Boundary terms in a cluster bound for the Hubbard model with correlated hopping on the tetragonal lattice of chains at n = 1/2

Spin-½ electrons move on an infinite three-dimensional lattice. The bond vectors, in the lattice basis, are of two types:
  α (chains): (1,0,0), with t = 1, κ = 0.2
  β (between chains): (0,1,0), (0,0,1), with t = 0.5, κ = 0.1
Each site has six bonds.

  H = Σ_bonds [−t T_ij + κ(X_ij + X_ji)] + Σ_sites U d_i,

with T_ij = Σ_σ (c†_iσ c_jσ + h.c.), n_i = n_i↑ + n_i↓, d_i = n_i↑ n_i↓ and X_ij = Σ_σ (c†_iσ c_jσ + h.c.) n_i,−σ. Here U = 2. There are n = 1/2 electrons per site, and e is the ground-state energy per site.

Take the cluster 011 101 110 111 112 211, with sites numbered 1 to 6 in that order. Sites are named by position, so 100 is the site at (1,0,0). Which equalities between the means of equivalent operators raise its lower bound on e most, starting from equal weights?

Bounds are rounded outwards (lower ones down, upper ones up). Gaps and percentages come from the printed numbers.

Averaging a ground state over the lattice's symmetries keeps its energy and gives equivalent terms equal means. So if a cluster operator h has the same total coefficient, for each type of term, as one cell of H − μ Σ n_i, then e − 0.5μ = ⟨h⟩, which is at least the lowest level λ of h over all sectors of particle number and Sᶻ. Each bound has its own best μ, and a cluster's means refer to a mixture of the lowest states of h with the right density. The cluster has the bonds α 14 46, β 24 34 45. Equal weights give
  h = −0.5(T_14 + T_46) − (1/3)(T_24 + T_34 + T_45) + (1/3)(d_1 + d_2 + d_3 + d_4 + d_5 + d_6) + 0.1(X_14 + X_41 + X_46 + X_64) + (1/15)(X_24 + X_34 + X_42 + X_43 + X_45 + X_54) − μ[(1/6)(n_1 + n_2 + n_3 + n_4 + n_5 + n_6)],
and e ≥ −1.4991 at μ ≈ 0.24. The largest sector has 400 states. Some of the means that should agree are (uncertified)
  d_1 0.015, d_2 0.012, d_3 0.012, d_4 0.160;
  X_14 0.136, X_41 0.448;
  X_24 0.114, X_34 0.114, X_42 0.294, X_43 0.294;
  n_1 0.344, n_2 0.489, n_3 0.489, n_4 0.843.

Upper bounds come from trial states. Uncorrelated sites, filled at random so as to minimize just the on-site terms, have energy 0. A Hartree–Fock state with no appreciable local spins and about equal densities on all sites gives e ≤ −0.8807. Separate rods holding 2/3 of the bonds, in matrix-product states of bond dimension 50, give e ≤ −0.7544. A gap is the distance from a lower bound to −0.8807, relative to the energy 0.8807 gained over the uncorrelated sites.

If operators F and G are equivalent in the lattice, a multiple of F − G may be added to h, and the best one forces ⟨F⟩ = ⟨G⟩. Below, operators are averaged over the permutations generated by (3 5) and (1 6). We write S_i for the spin at i and S_ij = ½ c†_i σ c_j + h.c. (σ being the Pauli matrices). For the five types of operator whose means disagree most, among simple ones on up to three orbitals, imposing just the most violated relation gives
  n_4 − n_1, with mean 0.499: e ≥ −1.4499;
  X_41 − X_14, with mean 0.312: e ≥ −1.4393;
  X_43 − X_34, with mean 0.180: e ≥ −1.4718;
  d_4 − d_3, with mean 0.148: e ≥ −1.4343;
  n_2 d_4 − n_4 d_3, with mean 0.049: e ≥ −1.4991.
Each step below makes such trials and keeps the best, reoptimizing all coefficients. An arrow is a translation, and ~ another symmetry.
step | F | G | their sites | ⟨F⟩, ⟨G⟩ before | both after | lower bound | its rise as a share of the starting gap
1 | d_4 | d_3 | 111 → 110 | 0.160, 0.012 | 0.094 | −1.4343 | 10%
2 | n_4 | n_2 | 111 → 101 | 0.724, 0.194 | 0.700 | −1.4249 | 1.5%
3 | n_4 | n_1 | 111 → 011 | 0.700, 0.370 | 0.595 | −1.3811 | 7.1%
4 | n_1 | n_3 | 011 → 110 | 0.595, 0.309 | 0.500 | −1.3536 | 4.4%
5 | S_3·S_16 | S_2·S_16 | 110 011 211 ~ 101 011 211 | −0.029, −0.179 | −0.071 | −1.3533 | 0.05%
6 | n_2 T_13 | n_3 T_12 | 101 011 110 ~ 110 011 101 | 0.219, 0.140 | 0.265 | −1.3532 | 0.02%

Steps 5 and 6 bring in operators that h did not contain. Rounded to three decimals, the final certificate, at μ = −0.354, adds to h
  0.666(d_4 − d_3) + 0.097(n_4 − n_2) + 0.431(n_4 − n_1) + 0.156(n_1 − n_3) + 0.008(S_3·S_16 − S_2·S_16) + 0.003(n_2 T_13 − n_3 T_12).
With 0, 1, 2, … electrons the lowest levels are about 0.00, −0.70, −1.176, −1.176, −1.176, −1.176, −1.175, −1.166, −1.01, −0.73, −0.43, 0.93, 2.71. The proved minimum gives e ≥ −1.1763 − 0.354 × 0.5 = −1.3533. A separate certificate, not shown, has less rounded coefficients, and its own minimum over all particle numbers gives −1.3532.

Optimizing the weights of H's terms imposes 11 relations and gives −1.3454. Whole families, with P_ij = c†_i↑ c†_i↓ c_j↓ c_j↑ + h.c., Y_ij = Σ_σ (c†_iσ c_jσ + h.c.)(n_i,−σ − n_j,−σ)² and R_kij = c†_k↑ c†_k↓ (c_i↓ c_j↑ + c_j↓ c_i↑) + h.c., add next to nothing to that. The trials were of n_i d_j, X_ij, T_ij, n_i n_j, S_i·S_j, P_ij, Y_ij, d_i d_j, n_k T_ij, S_k·S_ij, R_kij, d_k T_ij, n_k n_i n_j, n_k S_i·S_j and d_k S_i·S_j, alone and in combination.

The gap 0.4647 of the best bound splits among the terms of H by the difference of their uncertified means:
term | coefficient per site | mean in the bound | in the best trial state | part of the gap
d_i | 2 | 0.033 | 0.063 | 0.060
T_ij on α bonds | −1 | 0.913 | 0.746 | 0.167
X_ij on α bonds | 0.4 | 0.184 | 0.186 | 0.001
T_ij on β bonds | −1 | 0.621 | 0.372 | 0.249
X_ij on β bonds | 0.4 | 0.124 | 0.093 | −0.012

Result: −1.3454 ≤ e ≤ −0.8807, a gap of 53%. The lower bound comes from optimizing the weights of H's terms, by a separate certificate that is not shown.